Three bosons in a tilted lattice of four wells, in one dimension

Three bosons (ħ = m = 1) move in the continuum between hard walls at x = ±4, in the potential v(x) = cos(πx) + 0.2x. They have the Gaussian repulsion w(r) = exp(−r²). E is the lowest level, and E′ the second level.

Bounds, including those on one-particle levels and Onsager's cost, are rounded outwards (lower ones down, upper ones up). Gaps come from the printed numbers.

The lowest one-particle levels are:
orbital | free wavenumber | energy to first order in v | certified at least
1 | (1/8)π | 0.077 + 0 | −0.305
2 | (1/4)π | 0.308 + 0 | 0.099
3 | (3/8)π | 0.694 + 0 | 0.464
Dropping w gives E ≥ −3 × 0.305 = −0.915.

Onsager: w is positive definite, so the three particles with countercharges 0.8, 1 and 0.7 at −3, −1.5 and 0.5 have energy ≥ 0, self-terms included. In place of their repulsion, v gains 0.8w(|x + 3|) + w(|x + 1.5|) + 0.7w(|x − 0.5|), at a cost of ½(3 + 0.8² + 1² + 0.7²)w(0) + 0.8w(1.5) + 0.7w(2) + 0.56w(3.5) ≤ 2.663. The new levels give E ≥ 3 × 0.580 − 2.663 = −0.923, worse than dropping w.

A preliminary trial state gives E ≤ 0.04. Bazley's inequality w ≥ P[P(w + c)⁻¹P]⁻¹P − c holds for any projection P and shift c > 0. If P keeps the orbital products with energy under the cutoff 0.04 + 3c, all others stay at or above 0.04, and a finite matrix gives the bound. Projected singly, the pairs in the orbitals (1,1,1), even or odd under exchange, would trade means for harmonic means:
pair | number | ⟨w⟩ | 1/⟨1/(w + 0.15)⟩ − 0.15
(1,1) even | 3 | 0.472 | 0.216
First order is about −0.915 + 3 × 0.472 ≈ 0.501. The cutoff 0.49 keeps seven states and gives −0.123. The best trial state's main configurations in the first eight orbitals have these uncertified weights.
orbitals | energy | in that matrix's lowest state | in the best trial state
(1,1,1) | −3 × 0.305 = −0.915 | 0.4289 | 0.4068
(1,1,2) | −2 × 0.305 + 0.099 = −0.511 | 0.3393 | 0.3115
(1,1,3) | −2 × 0.305 + 0.464 = −0.146 | 0.1733 | 0.2024
(2,2,2) | 3 × 0.099 = 0.297 | 0.0279 | 0.0382
(1,2,3) | −0.305 + 0.099 + 0.464 = 0.258 | 0.0297 | 0.0119
(1,2,2) | −0.305 + 2 × 0.099 = −0.107 | 0.0003 | 0.0078
(1,3,3) | −0.305 + 2 × 0.464 = 0.623 | left out | 0.0077
all others | – | 0.0006 | 0.0137

Rayleigh–Ritz gives upper bounds, and gaps are relative to w's effect, 0.946.
c | cutoff | states | lower | upper | gap | time
0.15 | 0.49 | 7 | −0.13 | 0.07 | 21% | 20 ms
0.7 | 2.14 | 19 | 0.003 | 0.043 | 4.2% | 20 ms
1.5 | 4.54 | 48 | 0.0270 | 0.0326 | 0.59% | 30 ms
3 | 9.04 | 124 | 0.03056 | 0.03094 | 0.040% | 30 ms
7 | 21.04 | 419 | 0.0308416 | 0.0308460 | 0.00047% | 90 ms
So 0.0308416 ≤ E ≤ 0.0308460. The trial state has ⟨Σw⟩ ≈ 0.551 and largest natural occupations 2.602, 0.300, 0.094, 0.003.

The same method encloses the other states.
state | bound without w | main orbitals and weight | lower | upper | minus E
second level | −0.511 | (1,1,1), 39% | 0.3745339 | 0.3745420 | [0.3436879, 0.3437004]
third level | −0.146 | (1,1,4), 33% | 0.7670308 | 0.7670397 | [0.7361848, 0.7361981]

Other repulsions give:
w | E | E′ − E
0.1 exp(−r²) | [−0.77877, −0.77876] | [0.41128, 0.41130]
0.25 exp(−r²) | [−0.59592, −0.59591] | [0.40306, 0.40308]
0.5 exp(−r²) | [−0.33663, −0.33662] | [0.35241, 0.35243]
1.5 exp(−r²) | [0.24767, 0.24769] | [0.47302, 0.47306]